Raising a lower bound a few operators at a time: one Cl–O σ bond and one O–O σ bond of chlorine peroxide with its O2–O3–Cl4 angle at 105°

Chlorine peroxide (Cl₂O₂, SMILES ClOOCl, with its heavy atoms numbered from the left), with its O2–O3–Cl4 angle set to 105°. Bond lengths in Å: O2–O3 1.32; O3–Cl4 1.74. We keep 4 electrons in 4 localized RHF/6-31G* orbitals, and freeze the other 46. Filled in the mean field: 1 = σ(O2–O3), 2 = σ(O3–Cl4). Empty: 3 = σ*(O3–Cl4), 4 = σ*(O2–O3).

Let a_p and b_p remove an up and a down electron from orbital p, and E_pq = a_p†a_q + b_p†b_q. Then H = Σ h_pq E_pq + ½ Σ (pq|rs) (E_pq E_rs − δ_qr E_ps) is defined by these rounded integrals, with h_pq = h_qp and (pq|rs) = (qp|rs) = (rs|pq). Any others are set to zero. That can drop small repulsion integrals, apart from their mean field, which we add to h. With that and the rounding, this H is only a model of the active space. Energies are in millihartree.
h11 = −2908, h22 = −2500, h33 = −1700, h44 = −1846, h12 = −203, h13 = −8, h14 = 223, h23 = −384, h24 = 56, h34 = 25
(11|11) = 835, (11|22) = 486, (11|33) = 432, (11|44) = 755, (22|22) = 683, (22|33) = 569, (22|44) = 480, (33|33) = 529, (33|44) = 434, (44|44) = 744
(12|12) = 22, (13|13) = 16, (14|14) = 220, (23|23) = 172, (24|24) = 20, (34|34) = 19
(11|12) = 36, (11|13) = −13, (11|14) = 2, (11|23) = 151, (11|24) = −28, (11|34) = −2, (22|12) = 25, (22|13) = 19, (22|14) = −122, (22|23) = 96, (22|24) = −11, (33|12) = 11, (33|13) = 11, (33|14) = −103, (33|23) = 58, (33|24) = −3, (33|34) = 8, (44|12) = 24, (44|13) = −16, (44|23) = 157, (44|24) = −18, (44|34) = 6
(12|13) = 14, (12|14) = −11, (12|23) = 18, (12|24) = −19, (12|34) = −16, (13|14) = −6, (13|23) = −8, (13|24) = −14, (13|34) = −15, (14|23) = −72, (14|24) = −2, (14|34) = −14, (23|24) = −6, (23|34) = 8, (24|34) = 17

E₀ is the lowest energy of this finite-basis H for 4 electrons with total spin 0. ⟨H⟩ is linear in the moments γ_pq = ⟨E_pq⟩ and Γ(pq|rs) = ⟨E_pq E_rs⟩ − δ_qr γ_ps, the spin-free one- and two-electron reduced density matrices (RDMs). As H is real, we can take the state to be real, with γ_pq = γ_qp and Γ(pq|rs) = Γ(rs|pq) = Γ(qp|sr). Minimizing ⟨H⟩ over all values of the moments that meet a chosen set of necessary conditions is a semidefinite program, and gives a lower bound (the variational 2-RDM method, or bootstrap).

Our operators are the excitations E_pq, the triplet excitations M_pq = √6 b_p†a_q, the singlet pairs S_pq = b_q a_p + b_p a_q, the triplet pairs T_pq = √6 a_q a_p, the hole pairs S† and T†, and c_p = √2 a_p and c†. The square roots only clear fractions. Averaging a state over all directions of its spin leaves γ and Γ unchanged, so we always do so, for trial states too. Then γ and Γ determine the averages of our operators' products. Normal ordering gives
⟨E_pq†E_rs⟩ = δ_pr γ_qs + Γ(qp|rs)
⟨M_pq†M_rs⟩ = 3δ_pr γ_qs − Γ(qp|rs) − 2Γ(qs|rp)
⟨S_pq†S_rs⟩ = Γ(pr|qs) + Γ(ps|qr)
For holes, add 2δ_pq w_rs + 2δ_rs w_pq − δ_ps w_rq − δ_rq w_ps to each Γ(pq|rs), where w = δ − γ.

The N-representability conditions that we impose are:
- Sum rules, two for the number of electrons and one for the total spin: Σ γ_pp = 4, Σ_r Γ(pq|rr) = 3γ_pq and Σ_r Γ(pr|rq) = 0.
- Box bounds: 0 ≤ γ_pp ≤ 2, 0 ≤ Γ(pp|qq) ≤ 4, and any other γ is within ±1 and Γ within ±2.
- ⟨A†A⟩ ≥ 0 for each single operator A above.
- The square O†O has ⟨O†O⟩ ≥ 0 for every real combination O of the operators in a chosen basis, so that their moment matrix ⟨A†B⟩ is positive semidefinite. It has a block for each type of operator, and the constant 1 counts as type E. Complete blocks give the P (S, T), Q (S†, T†) and G (E, M) conditions.

This H is small enough to diagonalize, so we do that first. To make a trial state, we take the main kets of the exact lowest state, and optimize and round their amplitudes. This trial state, which we don't normalize, gives an upper bound. In its kets, pq creates the singlet pair a_p†b_q† + a_q†b_p†, and pp creates a_p†b_p†.
ψ = 100|11 22⟩ − 13|11 33⟩ − 11|22 44⟩ − 2|12 33⟩ + 2|14 23⟩ + 2|33 44⟩ − |12 34⟩
Its energy is U ≈ −7451.401, and its correlation energy, counted from its first ket, is 53. The orbitals hold 1.97, 1.96, 0.04 and 0.03 electrons. By the gap we mean U minus the lower bound, and by a gain or loss a rise or fall of the lower bound. We also solve with complete blocks beforehand, and use that bound and E₀ to judge our progress and decide when to stop.

We start with the operators that act only within orbitals {1, 4} or {2, 3}:
Complete blocks: c, c†
Block E: 1, E11, E14, E22, E23, E32, E33, E41, E44
Block M: M11, M14, M22, M23, M32, M33, M41, M44
Block S: all but S12, S13, S24 and S34
Block S†: all but S12†, S13†, S24† and S34†
Block T: T14, T23
Block T†: T14†, T23†
The bound is then −8583.

At each step we look for single operators or small groups that would rule out the current minimizer, and shortlist them, mainly by cheap estimates that use ψ. We try each candidate by solving again, and keep the one that raises the bound most per operator. Those that we show or work through are picked afterwards: the winner, and a sample that favours large gains and violations. Choices are made before rounding, and ties or very near ties are broken arbitrarily. Gains, losses and computed bounds follow from the rounded gaps, so a very small gain or loss shows as zero. Moments, matrix entries, weights and other diagnostics are each rounded from unrounded values, so they can disagree in the last digits, or show as zero when small. Numbers are computed in floating point unless they are called proved. Proved bounds are rounded outwards, and the windows between them come from the printed numbers, as do percentages. By the minimizer we mean the optimal moments, taken near their analytic centre if they aren't unique.

The dual solution is a certificate: it writes ⟨H⟩ as the bound plus nonnegative terms, such as weighted squares. A term's slack is its value in ψ, so the slacks add up to the gap and show where the bound, or ψ, falls short. In a tight certificate, an operator's square can therefore have a large weight only if the operator nearly annihilates ψ. A certificate's split into squares isn't unique, so squares that we quote in different places can come from different splits. In tables, O combines the new operators, and perhaps some already in the basis, so that its square has a negative average at the minimizer.

Step 1. The gap is 1132. We try 31 candidates, and show 9.
Slack in each block or other part of the certificate, leaving out any that rounds to zero: box bounds 1115, E 2, M 3, S 1, S† 2, c 2, c† 7.
Terms with most slack, taking at most one from each block: 40(2 + Γ(12|23)) has 79; 38(2 − Γ(13|44)) has 76.
The off-diagonal moments that lower the minimizer's energy most, relative to ψ, are Γ(11|12) = −2 (0.01 in ψ; coefficient 72 in ⟨H⟩, counting every term with this moment), Γ(11|24) = 2 (0.00 in ψ; coefficient −56 in ⟨H⟩), Γ(12|22) = −1.85 (0.00 in ψ; coefficient 50 in ⟨H⟩) and Γ(13|22) = −2 (0.00 in ψ; coefficient 38 in ⟨H⟩).
add | O | ⟨O†O⟩ | in ψ | gain
E12 | E12 − 0.7 E14 − 0.7 E44 | −5.5 | 0.07 | 425
M12 | M12 − 0.7 M11 + 0.7 M33 | −17 | 0.1 | 468
M13 | M13 + 0.7 M14 + 0.7 M23 | −17 | 0.1 | 480
M21 | M21 − 0.7 M11 + 0.7 M33 | −17 | 0.1 | 484
M24 | M24 + 0.7 M11 + 0.7 M44 | −17 | <0.1 | 228
M34 | M34 + 0.7 M11 − 0.7 M44 | −17 | 0.1 | 408
M42 | M11 + M42 + M44 | −18 | 5.8 | 180
S34 | S14 − S34 | −8.0 | 0.01 | 401
S13† | S13† − S14† | −8.1 | 0.03 | 344
We keep M21, which moves an electron from σ(O2–O3) to σ(O3–Cl4) and flips its spin. Since M21 puts an electron into the nearly full σ(O3–Cl4), it nearly annihilates ψ, and its square averages to only 0.10 there. The new certificate has M21 in the square of M21 − 0.28 M23 + 0.16 M41 − 0.1 M32 + …, with weight 60, and its cross terms with M21 supply −37 of the coefficient −56 of Γ(11|24) in ⟨H⟩.

Step 2. The gap is 648. We try 33 candidates, and show 8.
Terms with most slack: 48(2 + Γ(13|33)) has 96; 31(2 − Γ(14|43)) has 61; 28(2 − Γ(14|34)) has 56.
Off the diagonal, the energy is lowered most by Γ(12|44) = −1.84 (0.00 in ψ; coefficient 48 in ⟨H⟩), Γ(24|44) = 2 (0.00 in ψ; coefficient −36 in ⟨H⟩), Γ(13|44) = 2 (0.00 in ψ; coefficient −32 in ⟨H⟩) and Γ(14|34) = 2 (0.00 in ψ; coefficient −28 in ⟨H⟩).
The minimizer has Γ(23|43) = −2 (0.00 in ψ; coefficient 16 in ⟨H⟩), Γ(23|34) = −2 (0.00 in ψ; coefficient 16 in ⟨H⟩), γ22 = 1.87, γ24 = −0.29, γ33 = 0.13, γ44 = 0.06, Γ(23|23) = −0.47, Γ(23|32) = 0.00 and Γ(34|43) = 0.00. For O = E34 + 0.8 E23 + 0.6 E32,
⟨O†O⟩ = [γ44 + Γ(34|43)] + 0.64[γ33 + Γ(23|32)] + 0.36[γ22 + Γ(23|32)] + 1.6Γ(23|43) + 1.2[γ24 + Γ(23|34)] + 0.96Γ(23|23) = 0.06 + 0.08 + 0.67 − 3.20 − 2.75 − 0.45 = −5.59, against 0.51 in ψ.
Adding E34 would constrain Γ(14|43), Γ(14|34), Γ(23|34), Γ(23|43) and 3 more, whose box-bound terms have slack 61 + 56 + 39 + 32 + 61 = 249. It gains 297.
Other candidates:
add | O | ⟨O†O⟩ | in ψ | gain
E13 | E13 − E44 | −3.9 | 0.05 | 280
M13 | M13 + M14 | −12 | 0.1 | 316
M34 | M34 + 0.7 M11 − 0.7 M44 | −17 | 0.1 | 244
M43 | M43 + 0.7 M11 − 0.7 M33 | −16 | 0.1 | 254
S12 | S44 − 0.8 S12 | −5.1 | 1.3 | 61
S13 | S13 − S14 | −7.9 | 0.03 | 258
S13† | S13† − S14† | −8.0 | 0.03 | 246
We keep M13, which moves an electron from σ*(O3–Cl4) to σ(O2–O3) and flips its spin. Since M13 puts an electron into the nearly full σ(O2–O3), it nearly annihilates ψ, and its square averages to only 0.010 there. The new certificate has M13 in the square of M13 − 0.22 M33 − 0.15 M22 + 0.04 M32 + …, with weight 62, and its cross terms with M13 supply all of the coefficient −16 of Γ(13|23) in ⟨H⟩.

Step 3. The gap is 332. We try 30 candidates, and show 9.
Slack by part: box bounds 268, E 7, M 33, S 3, S† 3, c 8, c† 10.
Terms with most slack: 28(2 − Γ(14|34)) has 56; 19(2 + Γ(23|34)) has 39; 16(2 + Γ(23|43)) has 32.
Off the diagonal, the energy is lowered most by Γ(24|44) = 2 (0.00 in ψ; coefficient −36 in ⟨H⟩), Γ(14|34) = 2 (0.00 in ψ; coefficient −28 in ⟨H⟩), Γ(23|23) = −0.47 (−0.26 in ψ; coefficient 172 in ⟨H⟩) and Γ(33|34) = −2 (0.00 in ψ; coefficient 16 in ⟨H⟩).
The minimizer has Γ(23|34) = −2 (0.00 in ψ; coefficient 16 in ⟨H⟩), Γ(24|33) = −2 (0.00 in ψ; coefficient −6 in ⟨H⟩), Γ(22|33) = 0.00, Γ(23|32) = 0.00, Γ(33|44) = 0.02 and Γ(34|43) = −0.01. For O = S23 + S34,
⟨O†O⟩ = [Γ(22|33) + Γ(23|32)] + [Γ(33|44) + Γ(34|43)] + 2[Γ(23|34) + Γ(24|33)] = 0.00 + 0.01 − 8.00 = −7.99, against 0.01 in ψ.
Adding S34 would constrain Γ(23|34), Γ(24|33), Γ(23|24) and Γ(33|34), whose box-bound terms have slack 39 + 25 + 24 + 8 = 96. It gains 158.
Other candidates:
add | O | ⟨O†O⟩ | in ψ | gain
E21 | E21 − 0.4 E41 | −0.31 | 0.35 | 44
E24 | E24 − E44 | −3.9 | 0.05 | 111
E43 | E14 − E43 | −3.8 | 0.07 | 176
M24 | M24 − M33 | −12 | <0.1 | 169
M43 | M22 + M43 | −12 | 0.1 | 197
S24† | S23† − S24† | −8.0 | 0.04 | 145
S34† | S22† − 0.8 S34† | −5.0 | 1.3 | 95
T12† | T12† − T23† | −0.61 | 0.005 | 14
We keep M43, which moves an electron from σ*(O3–Cl4) to σ*(O2–O3) and flips its spin.

Step 4. The gap is 134.5. We try 29 candidates, and show 9.
Terms with most slack: 14(2 + Γ(22|24)) has 28; 13(2 − Γ(12|41)) has 26; 12(2 − Γ(23|24)) has 24.
Off the diagonal, the energy is lowered most by Γ(24|44) = 1.74 (0.00 in ψ; coefficient −36 in ⟨H⟩), Γ(12|41) = 2 (0.00 in ψ; coefficient −22 in ⟨H⟩) and Γ(23|23) = −0.45 (−0.26 in ψ; coefficient 172 in ⟨H⟩).
The minimizer has Γ(12|32) = −0.29 (0.00 in ψ; coefficient 36 in ⟨H⟩), γ11 = 1.95, γ22 = 1.88, γ33 = 0.12, Γ(11|33) = 0.22, Γ(13|31) = −0.11 and Γ(22|22) = 1.88. For O = S13† + 0.9 S22†,
⟨O†O⟩ = [2 − γ11 − γ33 + Γ(11|33) + Γ(13|31)] + 0.81[4 − 4γ22 + 2Γ(22|22)] + 3.6Γ(12|32) = 0.04 + 0.19 − 1.04 = −0.81, against 0.078 in ψ.
Adding S13† gains 13.1.
Other candidates:
add | O | ⟨O†O⟩ | in ψ | gain
E21 | E21 − 0.6 E41 | −1.6 | 0.75 | 46.0
E24 | E24 − E44 | −3.4 | 0.05 | 88.1
M24 | M22 − M24 | −12 | <0.1 | 99.1
M42 | M14 + M23 + M42 | −18 | 6.0 | 89.2
S12 | S44 − 0.8 S12 | −5.1 | 1.3 | 37.8
S24 | S24 − S44 | −6.8 | 0.07 | 35.1
S24† | S22† + S24† | −7.6 | 0.10 | 31.2
S34† | S22† − 0.8 S34† | −5.0 | 1.3 | 37.6
We keep M24, which moves an electron from σ*(O2–O3) to σ(O3–Cl4) and flips its spin. The new certificate has M24 in the square of M24 + 0.97 M14 + 0.95 M13 + 0.5 M23 + …, with weight 22.

Step 5. The gap is 35.4. We try 28 candidates, and show 12.
(a) The minimizer has Γ(23|43) = −0.19 (0.00 in ψ; coefficient 16 in ⟨H⟩), γ33 = 0.10, γ44 = 0.04, Γ(22|33) = 0.00, Γ(23|32) = 0.00, Γ(33|44) = 0.06 and Γ(34|43) = −0.04. For O = M34 − 0.8 M23,
⟨O†O⟩ = [3γ44 − 2Γ(33|44) − Γ(34|43)] + 0.64[3γ33 − 2Γ(22|33) − Γ(23|32)] + 4.8Γ(23|43) = 0.04 + 0.19 − 0.91 = −0.68, against 0.14 in ψ.
Adding M34 gains 11.7.
(b) The minimizer has Γ(12|32) = −0.27 (0.00 in ψ; coefficient 36 in ⟨H⟩), γ22 = 1.90, Γ(11|22) = 3.78 and Γ(12|21) = −1.90. For O = M12 − 0.9 M23,
⟨O†O⟩ = [3γ22 − 2Γ(11|22) − Γ(12|21)] + 0.81[3γ33 − 2Γ(22|33) − Γ(23|32)] + 5.4Γ(12|32) = 0.04 + 0.24 − 1.46 = −1.18, against 0.16 in ψ.
Adding M12 gains 20.4.
(c) The minimizer has γ24 = 0.07 (0.00 in ψ; coefficient 112 in ⟨H⟩) and Γ(23|43) = −0.19 (0.00 in ψ; coefficient 16 in ⟨H⟩). For A = S22†, B = S24† and C = S33†,
⟨A†A⟩ = 4 − 4γ22 + 2Γ(22|22) = 0.19
⟨A†B⟩ = −2γ24 + 2Γ(22|24) = −0.005, ⟨B†B⟩ = 2 − γ22 − γ44 + Γ(22|44) + Γ(24|42) = 0.07
⟨A†C⟩ = 2Γ(23|23) = −0.84, ⟨B†C⟩ = 2Γ(23|43) = −0.38, ⟨C†C⟩ = 4 − 4γ33 + 2Γ(33|33) = 3.79
So O = A + 0.9B + 0.3C has ⟨O†O⟩ = −0.13, against 0.14 in ψ.
Adding S24† gains 5.4.
Gains from other candidates: E12 → 15.6; E31 → 3.1; M31 → 2.7; S13 → 8.0; S13† → 11.5; T12 → 1.5; T13 → 4.4; T34 → 8.8; T12† → 8.8.
We keep M12, which moves an electron from σ(O3–Cl4) to σ(O2–O3) and flips its spin.

Step 6. The gap is 15.03. We try 31 candidates, and show 8.
Slack by part: E 2.1, M 12.1, S 0.3, S† 0.5.
Terms with most slack: the square of M13 + 0.65 M24 − 0.59 M22 − 0.59 M33 + … with weight 32 has 5.2; the square of E14 − 0.99 E23 − 0.22 E32 + 0.19 E41 + … with weight 191 has 1.5.
Off the diagonal, the energy is lowered most by Γ(11|24) = 0.25 (0.00 in ψ; coefficient −56 in ⟨H⟩), Γ(11|23) = −0.04 (0.00 in ψ; coefficient 302 in ⟨H⟩), Γ(23|23) = −0.30 (−0.26 in ψ; coefficient 172 in ⟨H⟩) and Γ(14|23) = 0.14 (0.10 in ψ; coefficient −144 in ⟨H⟩).
The minimizer has Γ(23|23) = −0.30 (−0.26 in ψ; coefficient 172 in ⟨H⟩) and Γ(23|24) = 0.11 (0.00 in ψ; coefficient −12 in ⟨H⟩). For A = E23, B = E32, C = E41 and D = E42,
⟨A†A⟩ = γ33 + Γ(23|32) = 0.0572
⟨A†B⟩ = Γ(23|23) = −0.302, ⟨B†B⟩ = γ22 + Γ(23|32) = 1.95
⟨A†C⟩ = Γ(14|23) = 0.142, ⟨B†C⟩ = Γ(14|32) = −0.04, ⟨C†C⟩ = γ11 + Γ(14|41) = 1.97
⟨A†D⟩ = Γ(23|24) = 0.106, ⟨B†D⟩ = Γ(23|42) = 0.01, ⟨C†D⟩ = γ12 + Γ(14|42) = 0.02, ⟨D†D⟩ = γ22 + Γ(24|42) = 1.93
So O = A + 0.15B − 0.07C − 0.06D has ⟨O†O⟩ = −0.0047, against 0.010 in ψ.
Adding E42 gains 1.58.
Other candidates:
add | O | ⟨O†O⟩ | in ψ | gain
E31 | E23 + 0.7 E14 − 0.1 E31 + 0.1 E32 | −0.023 | 0.015 | 3.17
E34 | E34 + 0.9 E23 | −0.18 | 0.058 | 2.50
M31 | M14 + 0.6 M23 + 0.6 M24 + 0.1 M31 − 0.1 M41 | −0.093 | 0.057 | 3.59
M34 | M34 − 0.9 M23 | −0.58 | 0.16 | 3.36
S24 | S24 + 0.9 S33 | −0.40 | 0.080 | 1.90
S12† | S22† − 0.9 S12† + 0.2 S33† | −0.025 | 0.014 | 0.93
T13, T24 | T23 + 0.9 T24 − 0.7 T13 | −0.17 | 0.048 | 4.12
We keep M31, which moves an electron from σ(O2–O3) to σ*(O3–Cl4) and flips its spin.

Step 7. The gap is 11.44. We try 29 candidates, and show 10.
The minimizer has Γ(23|24) = 0.13 (0.00 in ψ; coefficient −12 in ⟨H⟩) and γ23 = −0.024 (0.000 in ψ; coefficient −768 in ⟨H⟩). For A = S22†, B = S23†, C = S33† and D = S34†,
⟨A†A⟩ = 4 − 4γ22 + 2Γ(22|22) = 0.100
⟨A†B⟩ = −2γ23 + 2Γ(22|23) = −0.009, ⟨B†B⟩ = 2 − γ22 − γ33 + Γ(22|33) + Γ(23|32) = 0.002
⟨A†C⟩ = 2Γ(23|23) = −0.583, ⟨B†C⟩ = −2γ23 + 2Γ(23|33) = 0.06, ⟨C†C⟩ = 4 − 4γ33 + 2Γ(33|33) = 3.89
⟨A†D⟩ = 2Γ(23|24) = 0.255, ⟨B†D⟩ = −γ24 + Γ(23|34) + Γ(24|33) = −0.14, ⟨C†D⟩ = −2γ34 + 2Γ(33|34) = 0.04, ⟨D†D⟩ = 2 − γ33 − γ44 + Γ(33|44) + Γ(34|43) = 1.93
So O = A − 0.7B + 0.2C − 0.2D has ⟨O†O⟩ = −0.048, against 0.10 in ψ.
Adding S34† gains 1.30.
Other candidates:
add | O | ⟨O†O⟩ | in ψ | gain
E24 | E24 − 0.07 E11 − 0.07 E32 | −0.0094 | 0.030 | 0.66
M34 | M34 − 0.8 M23 | −0.30 | 0.14 | 2.07
M42 | M44 − 0.9 M22 − 0.3 M23 − 0.1 M42 | −0.080 | 0.080 | 2.82
S13 | S14 + 0.6 S13 | −0.018 | 0.019 | 1.06
S24 | S24 + 0.8 S33 | −0.22 | 0.068 | 0.97
S24† | S22† + 0.9 S24† + 0.2 S33† + 0.1 S44† | −0.044 | 0.086 | 1.01
T24 | T23 + 0.4 T24 | −0.010 | 0.018 | 0.14
T13†, T24† | T14† − 0.8 T13† + 0.7 T24† | −0.11 | 0.041 | 2.54
T34† | T23† − 0.1 T34† | −0.020 | 0.059 | 0.36
We keep M42, which moves an electron from σ(O3–Cl4) to σ*(O2–O3) and flips its spin.

Step 8. The gap is 8.62. We try 27 candidates, and show 9.
Terms with most slack: the square of M14 + 0.72 M12 + 0.7 M22 − 0.37 M23 + … with weight 44 has 2.5; the square of E14 − 0.6 E23 + 0.15 E41 − 0.15 E32 + … with weight 307 has 0.6.
(a) The minimizer has Γ(23|43) = −0.09 (0.00 in ψ; coefficient 16 in ⟨H⟩) and Γ(14|34) = 0.008 (0.000 in ψ; coefficient −28 in ⟨H⟩). For A = E14, B = E43, C = E32 and D = E41,
⟨A†A⟩ = γ44 + Γ(14|41) = 0.0338
⟨A†B⟩ = Γ(14|34) = 0.0085, ⟨B†B⟩ = γ33 + Γ(34|43) = 0.035
⟨A†C⟩ = Γ(14|23) = 0.132, ⟨B†C⟩ = Γ(23|43) = −0.087, ⟨C†C⟩ = γ22 + Γ(23|32) = 1.95
⟨A†D⟩ = Γ(14|14) = −0.223, ⟨B†D⟩ = γ13 + Γ(14|43) = −0.005, ⟨C†D⟩ = Γ(14|32) = −0.03, ⟨D†D⟩ = γ11 + Γ(14|41) = 1.97
So O = A − 0.4B − 0.1C + 0.1D has ⟨O†O⟩ = −0.0052, against 0.012 in ψ.
Adding E43 gains 0.85.
(b) The minimizer has Γ(23|43) = −0.087 (0.00 in ψ; coefficient 16 in ⟨H⟩), γ33 = 0.05, γ44 = 0.03, Γ(23|32) = 0.00 and Γ(34|43) = −0.01. For O = E34 + 0.9 E23,
⟨O†O⟩ = [γ44 + Γ(34|43)] + 0.81[γ33 + Γ(23|32)] + 1.8Γ(23|43) = 0.020 + 0.041 − 0.157 = −0.096, against 0.058 in ψ.
Adding E34 gains 1.02.
(c) The minimizer has Γ(22|33) = 0.00 and Γ(33|44) = 0.03. For O = M34 − 0.8 M23,
⟨O†O⟩ = [3γ44 − 2Γ(33|44) − Γ(34|43)] + 0.64[3γ33 − 2Γ(22|33) − Γ(23|32)] + 4.8Γ(23|43) = 0.04 + 0.10 − 0.42 = −0.28, against 0.14 in ψ.
Adding M34 gains 1.45.
Gains from other candidates: E13 → 0.38; E21 → 0.92; S12 → 0.17; S24 → 0.98; S34 → 0.53; T24† → 0.56.
We keep M34, which moves an electron from σ*(O2–O3) to σ*(O3–Cl4) and flips its spin. The new certificate has M34 in the square of M14 + 0.47 M34 − 0.43 M21 + 0.33 M33 + …, with weight 20, and its cross terms with M34 supply 19 of the coefficient 50 of γ34 in ⟨H⟩.

Step 9. The gap is 7.17. We try 29 candidates, and show 6.
Off the diagonal, the energy is lowered most by Γ(11|23) = −0.023 (0.000 in ψ; coefficient 302 in ⟨H⟩), γ12 = 0.017 (0.005 in ψ; coefficient −406 in ⟨H⟩) and Γ(23|23) = −0.280 (−0.256 in ψ; coefficient 172 in ⟨H⟩).
add | O | ⟨O†O⟩ | in ψ | gain
E12, E21 | E11 − E22 + 0.9 E21 − 0.9 E33 − 0.8 E12 + 0.8 E44 | −0.040 | 0.035 | 2.08
E42 | E14 + 0.4 E23 + 0.09 E41 − 0.02 E42 | −0.00079 | 0.0014 | 0.33
T13, T24 | T23 − 0.6 T13 + 0.6 T24 | −0.032 | 0.024 | 2.00
T34 | T14 − T23 + 0.2 T34 | −0.0020 | 0.0037 | 0.01
T13†, T24† | T14† − 0.6 T13† + 0.6 T24† | −0.032 | 0.024 | 2.00
T24† | T14† + 0.3 T24† | −0.0091 | 0.0034 | 0.56
We keep E12 and E21. The new certificate has E21 in the square of E22 + E33 − 0.23 E21 + 0.06 E14 − 1.95 + …, with weight 430, and its cross terms with E21 supply −12 of the coefficient −22 of Γ(12|14) in ⟨H⟩.

Step 10. The gap is 5.09. We try 24 candidates.
Terms with most slack: the square of M14 + 0.89 M33 + 0.82 M23 + 0.8 M22 + … with weight 64 has 1.1; the square of E22 + 0.98 E33 + 0.45 E23 − 1.93 + … with weight 336 has 0.8.
As a check, we then solve for each operator not yet in block E, with these gains: E13 → 0.08; E24 → 0.11; E31 → 0.38; E34 → 0.38; E42 → 0.21; E43 → 0.49.
And for each not yet in block S: S12 → 0.02; S13 → 0.13; S24 → 0.00; S34 → 0.02.
And for each not yet in block S†: S12† → 0.06; S13† → 0.00; S24† → 0.08; S34† → 0.11.
And for each not yet in block T: T12 → 0.00; T13 → 0.07; T24 → 0.01; T34 → 0.00.
And for each not yet in block T†: T12† → 0.00; T13† → 0.01; T24† → 0.07; T34† → 0.00.
The best of these is also the best of our candidates. We keep E43, which moves an electron from σ*(O3–Cl4) to σ*(O2–O3).

Step 11. The gap is 4.60. We try 23 candidates, and show 9.
add | O | ⟨O†O⟩ | in ψ | gain
E13 | E14 + 0.9 E13 − 0.1 E32 + 0.1 E41 | −0.012 | 0.0035 | 0.27
E24 | E23 − 0.8 E24 + 0.15 E32 − 0.05 E41 | −0.0067 | 0.0031 | 0.20
E31 | E23 + 0.5 E14 + 0.1 E32 − 0.04 E31 | −0.0022 | 0.0015 | 0.40
E34 | E34 − 0.8 E21 + 0.7 E33 − 0.6 E11 + 0.6 E22 − 0.5 E44 | −0.029 | 0.017 | 1.35
S12, S34 | S34 + 0.9 S33 − 0.1 S12 + 0.1 S22 | −0.017 | 0.0029 | 0.62
S12† | S22† + 0.7 S11† − 0.6 S12† + 0.17 S33† + 0.1 S44† | −0.0041 | 0.0067 | 0.08
T13, T24 | T23 + 0.5 T24 − 0.4 T13 | −0.015 | 0.013 | 0.53
T13† | T14† − 0.7 T23† − 0.3 T13† | −0.0061 | 0.012 | 0.09
T13†, T24† | T14† − 0.5 T13† + 0.4 T24† | −0.015 | 0.013 | 0.53
We keep E34, which moves an electron from σ*(O2–O3) to σ*(O3–Cl4).

Step 12. The gap is 3.25. We try 21 candidates, and show 10.
Slack by part: E 1.49, M 1.31, S 0.28, S† 0.11, T 0.03, T† 0.03.
add | O | ⟨O†O⟩ | in ψ | gain
E13 | E13 − 0.8 E14 − 0.1 E41 | −0.0081 | 0.0021 | 0.25
E24 | E14 + 0.7 E24 + 0.1 E41 − 0.06 E32 | −0.0043 | 0.0011 | 0.06
E31 | E23 + 0.5 E14 + 0.1 E32 − 0.04 E31 | −0.0019 | 0.0015 | 0.31
S24 | S23 − 0.8 S14 − 0.2 S24 + 0.01 S22 | −0.00068 | 0.010 | 0.02
S34 | S33 + S44 − 0.9 S34 + 0.16 S22 + 0.12 S11 | −0.0057 | 0.0046 | 0.06
S12† | S22† + 0.9 S11† − 0.6 S12† + 0.16 S33† + 0.12 S44† | −0.0014 | 0.0047 | 0.01
S12†, S34† | S12† − 0.06 S34† − 0.03 S33† | −0.0028 | 0.0018 | 0.11
T12 | T14 − T23 − 0.01 T12 | −0.00045 | 0.0041 | 0.00
T13 | T23 − 0.5 T14 − 0.1 T13 | −0.0010 | 0.0012 | 0.02
T34† | T14† − T23† + 0.01 T34† | −0.00045 | 0.0041 | 0.00
We keep E31, which moves an electron from σ(O2–O3) to σ*(O3–Cl4).

Step 13. The gap is 2.936. We try 20 candidates, and show 7.
Terms with most slack: the square of E22 + 0.98 E33 − 0.31 E21 − 1.91 + … with weight 325 has 0.8; the square of M11 − 0.6 M33 − 0.47 M14 + 0.41 M22 + … with weight 26 has 0.5.
(a) The minimizer has Γ(13|24) = 0.004 (−0.020 in ψ; coefficient −28 in ⟨H⟩) and Γ(11|12) = 0.0038 (0.0050 in ψ; coefficient 72 in ⟨H⟩). For A = S12†, B = S11†, C = S34† and D = S44†,
⟨A†A⟩ = 2 − γ11 − γ22 + Γ(11|22) + Γ(12|21) = 0.0068
⟨A†B⟩ = −2γ12 + 2Γ(11|12) = −0.0041, ⟨B†B⟩ = 4 − 4γ11 + 2Γ(11|11) = 0.0474
⟨A†C⟩ = Γ(13|24) + Γ(14|23) = 0.117, ⟨B†C⟩ = 2Γ(13|14) = 0.019, ⟨C†C⟩ = 2 − γ33 − γ44 + Γ(33|44) + Γ(34|43) = 1.94
⟨A†D⟩ = 2Γ(14|24) = 0.023, ⟨B†D⟩ = 2Γ(14|14) = −0.426, ⟨C†D⟩ = −2γ34 + 2Γ(34|44) = −0.01, ⟨D†D⟩ = 4 − 4γ44 + 2Γ(44|44) = 3.94
So O = A + 0.7B − 0.07C + 0.07D has ⟨O†O⟩ = −0.0036, against 0.0040 in ψ.
Adding S12† and S34† gains 0.067, and separately they gain 0.005 and 0.006.
(b) The minimizer has γ34 = 0.0045 (0.0015 in ψ; coefficient 50 in ⟨H⟩) and Γ(13|31) = −0.040 (−0.036 in ψ; coefficient 16 in ⟨H⟩). For A = E13, B = E14 and C = E41,
⟨A†A⟩ = γ33 + Γ(13|31) = 0.0016
⟨A†B⟩ = γ34 + Γ(13|41) = 0.0059, ⟨B†B⟩ = γ44 + Γ(14|41) = 0.029
⟨A†C⟩ = Γ(13|14) = 0.010, ⟨B†C⟩ = Γ(14|14) = −0.213, ⟨C†C⟩ = γ11 + Γ(14|41) = 1.98
So O = A − 0.7B − 0.1C has ⟨O†O⟩ = −0.0045, against 0.0025 in ψ.
Adding E13 gains 0.156.
Gains from other candidates: E24 → 0.036; S34 → 0.040; S13† → 0.009; T13 → 0.018; T24† → 0.018.
We keep E13, which moves an electron from σ*(O3–Cl4) to σ(O2–O3). The new certificate has E13 in the square of E14 − 0.61 E13 + 0.38 E23 + 0.09 E41 + …, with weight 36, and its cross terms with E13 supply −3.9 of the coefficient −12 of Γ(13|14) in ⟨H⟩.

With 14 operators added, the bound is −7454.181 and the gap is 2.780. We stop here, because little is left to gain in this way.

Gains from completing one block: E → 0.396; S → 0.132; S† → 0.098; T → 0.038; T† → 0.038.
Completing every block, which gives all of P, Q and G, would leave a gap of 2.159. Adding the T1 and T2 conditions as well, ⟨O†O + OO†⟩ ≥ 0 for every cubic O, would leave 0.920.

To see which of the first 12 choices still matter, we take each out of the final basis in turn:
operators | gain when added | loss if removed now
M21 | 484 | 0.111
M13 | 316 | 0.35
M43 | 197 | 0.199
M24 | 99.1 | 1.14
M12 | 20.4 | 0.113
M31 | 3.59 | 0.194
M42 | 2.82 | 0.22
M34 | 1.45 | 0.158
E12, E21 | 2.08 | 3.48
E43 | 0.49 | 1.38
E34 | 1.35 | 1.11
E31 | 0.31 | 0.22

Call an orbital full if it holds over 1.5 electrons in ψ, empty if under 0.5, and otherwise half-full. This is what the bound loses when a whole class of operators is taken out of the basis, leaving aside the constant and any linear operators:
block | takes electrons from | puts them into | operators | loss
E | full | full | 4 | 7.12
E | empty | full | 3 | 69.7
E | full | empty | 3 | 69.5
E | empty | empty | 4 | 7.26
M | full | full | 4 | 1.77
M | empty | full | 4 | 103.9
M | full | empty | 4 | 89.4
M | empty | empty | 4 | 1.85
S | full, full | – | 2 | 1.00
S | empty, full | – | 2 | 0.23
S | empty, empty | – | 2 | 1.02
S† | – | full, full | 2 | 1.58
S† | – | empty, full | 2 | 0.186
S† | – | empty, empty | 2 | 1.50
T | empty, full | – | 2 | 0.000
T† | – | empty, full | 2 | 0.000

A cheaper search takes the candidate with the highest score per operator at each step, without trying the others. Let −v be the lowest eigenvalue that the candidate's block would have at the minimizer, and s the average in ψ of that eigenvector's square. To offset the factors √6, we divide the violations in blocks M, T and T† by 3 before comparing them. From the same start, each score picks up to 13 operators, and stops sooner if it finds no candidate that fits. These are its picks, and the gap after each:
By the violation v: S13† → 788; S12† → 359; S24 → 183.7; S34 → 99.2; E13 → 52.4; E24 → 21.17; S24† → 13.81; S13 → 10.76; S12 → 7.50; S34† → 6.81; E12 and E43 → 5.53; E21 → 4.75.
By the relative violation v/(v + s): E13 → 763; T34 → 639; M13 → 576; E24 → 287.0; S12† → 236.5; S34 → 227.0; E12 → 103.4; S24 → 69.6; S13 → 10.94; S24† → 10.05; E43 → 7.03; T13 → 6.09; S12 → 5.23.
By their product v²/(v + s): S13† → 788; S12† → 359; S24 → 183.7; S34 → 99.2; E13 → 52.4; E24 → 21.17; S24† → 13.81; S13 → 10.76; S12 → 7.50; E21 and E34 → 5.86; S34† → 5.20; E31 → 4.80.
The search above left 2.936 after 13 operators.

The sum-of-squares certificate for the conditions that we chose, rounded to rational numbers and verified in exact arithmetic, proves E₀ ≥ −7454.182. These are some of its main squares:
weight | operator | slack
523 | E14 − 0.15 E23 + 0.12 E41 − 0.19 + … | 0.22
396 | E22 + 0.99 E33 − 0.29 E21 − 1.92 + … | 0.77
276 | E23 + 0.14 E32 + 0.07 E12 + 0.06 + … | 0.24
122 | M14 + 0.65 M22 + 0.64 M33 − 0.11 M41 + … | 0.38
76 | M23 + 0.59 M33 + 0.47 M22 − 0.14 M32 + … | 0.19
22 | S22† + 0.94 S11† + 0.39 S23† − 0.36 S14† + … | 0.09
To see why E14 and E41 go together, note that E14|22 44⟩ = E41|11 22⟩. These kets have amplitudes −11 and 100 in ψ, so they cancel in E14 + 0.11 E41. Its square averages to 0.0050 in ψ, against 0.029 for E14 alone.
The sum E22 + E33 counts the electrons in σ(O3–Cl4) and σ*(O3–Cl4) together, and that number fluctuates much less than its parts: its variance is 0.00077 in ψ, against 0.069 for E22 alone.
Note that E23|11 33⟩ = E32|11 22⟩. These kets have amplitudes −13 and 100 in ψ, so they cancel in E23 + 0.13 E32. Its square averages to 0.0058 in ψ, against 0.039 for E23 alone.

With the trial state, we have proved −7454.182 ≤ E₀ ≤ −7451.401, a window of 2.781, or 5.2% of ψ's correlation energy. Our earlier diagonalization gave E₀ ≈ −7452.321, so the lower bound is off by 1.861 and the upper by 0.920.